Bound states of a waveguide link with two leads

· · · · ↑ · ·
· · · A B · ·
· · C D · · ·
E F G H I J K
L M N O · P ·
· Q R · · · ·
· ↓ · · · · ·

The lettered columns are 1, 2, 1, 2, 2, 1 and 1 wide, and the rows, from the top, 2, 1, 1, 2 and 1 high. Each arrow continues its row or column to infinity. With hard walls, bound the eigenvalues λₙ of −∇² below the continuum.

Bounds are rounded outwards (lower ones down, upper ones up). Gaps and binding energies come from the printed numbers.

The leads are 2 wide, so the continuum's edge is π²/4 = 2.467401. Cutting off the leads and separating these pieces, with Neumann conditions on all sides that aren't entirely wall, can only lower any level that lies below the edge:

piece | size | hard on | levels/π²
AB | 4×2 | left, right | (1/4)² + 0 = 1/16; too high: (1/2)² + 0 = 1/4
CDGH | 3×2 | no side | 0 + 0 = 0; (1/3)² + 0 = 1/9; too high: 0 + (1/2)² = 1/4
EF | 3×1 | left, top | too high: (1/6)² + (1/2)² = 5/18
IJK | 4×1 | right, top | too high: (1/8)² + (1/2)² = 17/64
LMNO | 6×2 | left, right | (1/6)² + 0 = 1/36; (1/3)² + 0 = 1/9; too high: (1/2)² + 0 = 1/4
P | 1×2 | left, right, bottom | too high: 1 + (1/4)² = 17/16
QR | 3×1 | left, right | (1/3)² + 0 = 1/9; too high: (2/3)² + 0 = 4/9

With six values below 1/4, at most six levels lie there. Hard walls around EFGHLMNO (6×3, with 5/36 and 2/9) prove at least two.

Cut each lead off. A hard wall at the cut raises the levels. A Robin wall with the coefficient κ = √(t − ε), where t is that lead's threshold, can only lower any level that lies below the energy ε. With ε at the edge, finite elements (Lehmann–Goerisch from below, Ritz from above) bracket the count:

lead kept, in widths | Robin levels ≥ | hard levels ≤ | count | time
0 | 0.8963, 1.522, 1.949, 2.427, 2.635 | 0.9556, 1.629, 2.353, 2.839 | 3 to 4 | 0.4 s
1/2 | 0.9277, 1.570, 2.101, 2.461, 2.608 | 0.9322, 1.586, 2.214, 2.639 | 3 to 4 | 0.4 s
3/2 | 0.9299, 1.577, 2.144, 2.463, 2.559 | 0.9300, 1.579, 2.157, 2.538 | 3 to 4 | 0.4 s

Putting ε at each level gives the lower bounds below, and trial tails that decay at the rate κ give the upper ones. Binding is the edge minus the upper bound.

n | κ | lower | upper | binding/edge | gap/binding
1 | 1.239 | 0.929936 | 0.929944 | 62.3% | 0.00052%
2 | 0.9429 | 1.57801 | 1.57804 | 36.0% | 0.0034%
3 | 0.563 | 2.15027 | 2.15035 | 12.8% | 0.025%
4 | 0.01862 | 2.467002 | 2.467052 | 0.014% | 14%

So exactly four levels lie below the edge, and the hard walls miss one. The maps give the trial probabilities in percent (uncertified), with the sign of ψ, or ± where both signs matter.

n = 1, with 1% in the leads:
 ·  ·  · <1 <1  ·  ·
 ·  ·  1  3  ·  ·  ·
<1  5  7  8 <1 <1 <1
 1 34 22 13  · <1  ·
 ·  4  1  ·  ·  ·  ·

n = 2, with 1% in the leads:
  ·   ·   ·  −4  −1   ·   ·
  ·   ·  −2 −12   ·   ·   ·
 <1  +2  −4 −21  <1  <1  <1
 +3 +27  ±3 −13   ·  <1   ·
  ·  +6  +1   ·   ·   ·   ·

n = 3, with 13% in the leads:
  ·   ·   · +33 +36   ·   ·
  ·   ·  <1  +5   ·   ·   ·
 <1  <1  −1  ±1  <1  <1  <1
 +1  +3  −2  −4   ·  <1   ·
  ·  +1  <1   ·   ·   ·   ·

n = 4, with 91% in the leads:
 ·  ·  · <1 <1  ·  ·
 ·  · <1 <1  ·  ·  ·
<1 −1 <1 <1 <1 <1 <1
−1 ±3 ±1 <1  · <1  ·
 · +3 <1  ·  ·  ·  ·